Inner projections for two particles on a sphere around a magnetic monopole, with Lorentzian repulsion

Two charged particles on a sphere that is pierced evenly by four flux quanta have H = ½(π₁² + π₂²) + V, with V = 3/(1 + r²) along the chord r, for unit radius. The π are kinetic momenta, every Landau level is kept, and there is no Zeeman term. E is the lowest level with total angular momentum 0, whose states are spatially symmetric.

Bounds are rounded outwards (lower ones down, upper ones up). Gaps come from the printed numbers.

Write the state as f(r) times the free state in the lowest Landau level. On f, H = 2 + K + V, and means ⟨…⟩ have the weight r⁹ on [0, 2]. Here Krᵏ = ¼k(k + 10) rᵏ − k(k + 8) rᵏ⁻², so Kr² = −20 + 6r² and Kr³ = −33r + (39/4)r³. Its levels are 0, 6, 14, … ⟨Krᵏ⟩ = 0 and ⟨r⟩ = 20/11 give ⟨r²⟩ = 10/3, ⟨r³⟩ = 80/13, ⟨r⁴⟩ = 80/7, ⟨r⁵⟩ = 64/3, ⟨r⁶⟩ = 40, ⟨r⁷⟩ = 1280/17 and ⟨r⁸⟩ = 1280/9.

Schwarz's inequality gives V ≥ |g⟩⟨g|/⟨g²/V⟩ for any g. Choosing g = (K − ε)f makes this weaker repulsion solvable: it lifts as many of K's levels above ε as the quadratic form G = ⟨fg⟩ + ⟨g²/V⟩ has negative directions. Try f = 1, with Kf = 0 and 1/V = (1 + r²)/3:
⟨(1 + r²)f²⟩ = ⟨1 + r²⟩ = 1 + 10/3 = 13/3.
So G = (13/9)ε² − ε, negative from 0 to 0.692. Hence E − 2 ≥ 0.692.

At ε = 0.704, one level must be lifted:
f = 1 + 0.088r² − 0.019r³
g = −2.464 + 0.627r + 0.466048r² − 0.171874r³
⟨fg⟩ ≈ ⟨−2.464 + 0.627r + 0.249216r² − 0.069882r³ + 0.02909922r⁴ − 0.02397982r⁵ + 0.003265606r⁶⟩ ≈ −0.97171
⟨g²/V⟩ ≈ ⟨2.023765 − 1.029952r + 1.389247r² − 0.5528122r³ − 0.6339616r⁴ + 0.4237387r⁵ + 0.0104038r⁶ − 0.05340102r⁷ + 0.009846891r⁸⟩ ≈ 0.97033.
G ≈ −0.00138 < 0, so E − 2 ≥ 0.704. Bazley's projection on 1, 2, 4 and 8 of K's eigenfunctions gives 0.692, 0.70449, 0.7050105 and 0.705013346.

Building f from the first n of 1, r², r³, …, with Rayleigh–Ritz in the same, encloses E − 2. Gaps are relative to V's shift of this level, about 0.705.
n | lower | upper | gap | time
2 | 0.70449 | 0.70506 | 0.081% | 9 ms
3 | 0.704999 | 0.705014 | 0.0021% | 40 ms
4 | 0.70501320 | 0.70501336 | 2.3×10⁻⁵% | 10 ms
6 | 0.7050133450 | 0.7050133468 | 2.6×10⁻⁷% | 20 ms
So, with Bazley's lower bound, 2.705013346 ≤ E ≤ 2.7050133468.